Weighted clusters for the transverse-field Ising antiferromagnet on the triangle-decorated diamond lattice, J = (1, 1), h = 1.5

Spins 1/2 with Pauli matrices X, Y, Z sit on the infinite diamond lattice with an extra site joined to both ends of every bond. Its 3D cell has six sites (A1, A2, B1 to B4), and A2(1,0,0) is A2 shifted by (1,0,0) cells. Each cell's twelve bonds form two symmetry classes:
class 1, J₁ = 1: A1–A2, A1–A2(1,0,0), A1–A2(0,1,0), A1–A2(0,0,−1) (original bonds, making a connected net)
class 2, J₂ = 1: A1–B1, A1–B2(0,0,−1), A1–B3, A1–B4(1,0,0), A2–B1(0,−1,0), A2–B2, A2–B3, A2–B4 (making a connected net)
H = Σ J ZᵢZⱼ − h Σ Xᵢ counts each bond once, with h = 1.5. Bound the ground-state energy per site, e.

Bounds are rounded outwards (lower ones down, upper ones up). Unless stated otherwise, gaps and percentages come from the printed numbers.

Let z₁, z₂ be the means of ⟨ZZ⟩ over each class and x(A), x(B) those of ⟨X⟩ over each letter's sites. Then e = (2/3)z₁ + (4/3)z₂ − 0.5 x(A) − x(B). A site's X term anticommutes with its half of its bonds, of norm 4 at an A site and 1 at a B site. Their squares add, so e ≥ −(1/3)√(1.5² + 4²) − (2/3)√(1.5² + 1²) ≥ −2.6259.

Any state bounds e from above. These repeat a unit along the given cell vectors, perhaps with commuting or disjoint gates on top, so that interval arithmetic can evaluate them on the infinite lattice.
optimized unit | repeated by | e ≤
six unentangled spins | (1,0,0) (0,1,0) (0,0,1) | −1.7604
six spins with 12 commuting gates exp(−iθSᶻSᶻ), one a bond, in local axes | (1,0,0) (0,1,0) (0,0,1) | −1.7831
one 12-site cluster | (1,0,0) (1,−1,1) (0,1,1) | −1.7771
one 12-site cluster joined by three 4-site gates | (1,0,0) (1,−1,1) (0,1,1) | −1.7895

For Anderson's cluster bound, spread one cell's total couplings, 4 for z₁, 8 for z₂, −3 for x(A) and −6 for x(B), over the matching terms in a cluster, to make an operator W. Averaged over its symmetry copies, ⟨W⟩ = 6e in the ground state, so e ≥ λ/6 for its lowest eigenvalue λ. The weights can be tuned, and other terms added with weights that cancel over equivalent places, since neither changes that average. These are six of 38 clusters tried with tuned weights, each the best trade-off of bound and simplicity in its size range, except IV, picked as a weaker contrast:
I, a class-2 bond with three of its seven neighbours: A1, B1, A2(0,1,0), B3, A2
II, A1 with six of its eight neighbours: A1, A2(1,0,0), A2(0,1,0), A2(0,0,−1), B1, B2(0,0,−1), B4(1,0,0)
III, A1 with its eight neighbours: A1, A2, A2(1,0,0), A2(0,1,0), A2(0,0,−1), B1, B3, B2(0,0,−1), B4(1,0,0)
IV, B1 with its two neighbours and six further sites: B1, A1, A2(0,1,0), A2, A1(0,1,0), A2(1,0,0), A2(0,0,−1), A1(−1,1,0), A1(0,1,1)
V, a class-2 bond with its seven neighbours and one further site: A1, B1, A2(0,1,0), B3, A2, B2(0,0,−1), B4(1,0,0), A2(1,0,0), A2(0,0,−1), A1(0,1,0)
VI, a class-2 bond with its seven neighbours and three further sites: A1, B1, A2(0,1,0), B3, B2(0,0,−1), B4(1,0,0), A2, A2(1,0,0), A2(0,0,−1), A1(0,1,0), A1(−1,1,0), A1(0,1,1)

The table has certified lower bounds on e, with the number of free weights in brackets. The gap is from a row's best bound to the best trial state's energy, relative to that energy's magnitude, 1.7895.
cluster | sites | bonds by class | equal weights | tuned weights | added pair terms | added three-site terms | gap | seconds
I | 5 | 2+4 | −1.8739 | −1.8552 (2) | −1.8535 (4) | −1.8535 (6) | 3.6% | <0.1
II | 7 | 3+6 | −1.8660 | −1.8320 (2) | −1.8281 (4) | −1.8281 (6) | 2.2% | 0.1
III | 9 | 4+8 | −1.8639 | −1.8180 (2) | −1.8121 (4) | −1.8121 (6) | 1.3% | 0.2
IV | 9 | 7+2 | −2.2627 | −1.8467 (2) | −1.8252 (7) | −1.8243 (19) | 1.9% | 0.6
V | 10 | 5+8 | −1.8716 | −1.8157 (14) | −1.8011 (72) | not run | 0.65% | 4
VI | 12 | 7+8 | −1.9085 | −1.8142 (9) | −1.7970 (40) | not run | 0.42% | 10
On VI, tuned weights close 79% of the gap from −1.9085 and added pair terms 14%.

Number the sites of V from 1 to 10. Each row's terms share its weight evenly.
for | terms | equal weight | mean in a ground state of that W | tuned weight
z₁ | 1–3 | 0.8 | −0.519 | 1
z₁ | 1–5 | 0.8 | −0.421 | 1
z₁ | 1–8, 1–9 | 1.6 | −0.421 | 1.9
z₁ | 3–10 | 0.8 | −0.677 | 0.1
z₂ | 1–2 | 1 | −0.170 | 1
z₂ | 1–4 | 1 | −0.219 | 1.1
z₂ | 1–6, 1–7 | 2 | −0.219 | 2.2
z₂ | 2–3 | 1 | −0.158 | 0.9
z₂ | 4–5 | 1 | −0.175 | 0.9
z₂ | 6–9, 7–8 | 2 | −0.175 | 1.9
x(A) | 1 | −0.5 | 0.525 | −2
x(A) | 3 | −0.5 | 0.625 | −0.3
x(A) | 5 | −0.5 | 0.844 | −0.2
x(A) | 8, 9 | −1 | 0.844 | −0.5
x(A) | 10 | −0.5 | 0.723 | 0
x(B) | 2 | −1.5 | 0.934 | −1.3
x(B) | 4 | −1.5 | 0.921 | −1.5
x(B) | 6, 7 | −3 | 0.921 | −3.2
Equal weights let z₁ be −0.677 on 3–10 but −0.421 on the equivalent 1–8. Tuning gives these two terms the weights 0.10 and 0.95, and both means become −0.583 in a mixture of the tuned W's lowest states. With these rounded weights, interval Cholesky factorization proves W ≥ −10.8986, so e ≥ −1.8165. The table's −1.8157 comes from a separate certificate, with the weights tuned to seven decimals.

That optimum still tells apart operators that the lattice makes equivalent. Added terms equalize the sets (a), (b) and (c) in turn, each the best of up to four tried, using twelve of the 58 further free weights.
set | added terms | mean just before its turn | weight
(a) | Y₁Y₂ | 0.140 | −0.28
(a) | Y₁Y₄ | 0.140 | −0.23
(a) | Y₁Y₆, Y₁Y₇ | 0.140 | −0.47
(a) | Y₂Y₃ | 0.228 | 0.21
(a) | Y₄Y₅ | 0.232 | 0.26
(a) | Y₇Y₈, Y₆Y₉ | 0.232 | 0.51
(b) | Z₁Z₁₀ | 0.491 | −0.62
(b) | Z₃Z₅ | 0.639 | 0.08
(b) | Z₃Z₈, Z₃Z₉ | 0.639 | 0.15
(b) | Z₅Z₈, Z₅Z₉ | 0.647 | 0.26
(b) | Z₈Z₉ | 0.647 | 0.13
(c) | Y₁Y₃ | 0.118 | 0.12
(c) | Y₁Y₅ | 0.102 | 0
(c) | Y₁Y₈, Y₁Y₉ | 0.102 | 0
(c) | Y₃Y₁₀ | −0.006 | −0.12
The 18 earlier weights are now 1.31, 1.01, 2, −0.32, 0.96, 1.04, 2.05, 0.94, 1.02, 1.99, −2.28, −0.19, −0.14, −0.27, −0.12, −1.44, −1.53, −3.03. With this rounding, W ≥ −10.8154, so e ≥ −1.8026, a gain of 0.0139. With unrounded weights, the three steps bring 40%, 50% and 11% of the gain (101% in all, owing to rounding). The table's −1.8011 comes from a separate certificate, with all 72 free weights tuned to seven decimals.

The best lower bound is the table's entry for VI with added pair terms, whose certificate isn't printed. So −1.7970 ≤ e ≤ −1.7895, which is 0.0291 to 0.0366 below the unentangled state's −1.7604.
uncertified mean | optimum of cluster VI | best trial state | difference × coefficient in e
z₁ | −0.6323 | −0.6961 | −0.0425
z₂ | −0.0896 | −0.0689 | 0.0276
x(A) | 0.5613 | 0.5023 | 0.0295
x(B) | 0.9753 | 0.9824 | −0.0071
The last column adds up to 0.0075, which is cluster VI's gap.

Retuning cluster V, without added terms, at other values of h gives these bounds, beside its uncertified means:
h | e ≥ | z₁ | z₂ | x(A) | x(B)
0 | −0.6667 | −0.10 | −0.45 | 0.00 | 0.00
0.5 | −1.0217 | −0.89 | −0.05 | 0.27 | 0.97
1 | −1.4048 | −0.75 | −0.08 | 0.45 | 0.96
2 | −2.2517 | −0.44 | −0.13 | 0.75 | 0.97
2.5 | −2.7062 | −0.34 | −0.13 | 0.83 | 0.97
3.5 | −3.6490 | −0.22 | −0.11 | 0.91 | 0.98
Used as a trial state at another h, the original ground state has energy e + (−(1/3)x(A) − (2/3)x(B))(h − 1.5), which can't be below that row's bound. Since e ≤ −1.7895, h = 2.5 gives (1/3)x(A) + (2/3)x(B) ≤ (−2.7062 + 1.7895)/(−1) ≤ 0.917 and h = 1 gives (1/3)x(A) + (2/3)x(B) ≥ (−1.4048 + 1.7895)/0.5 ≥ 0.769.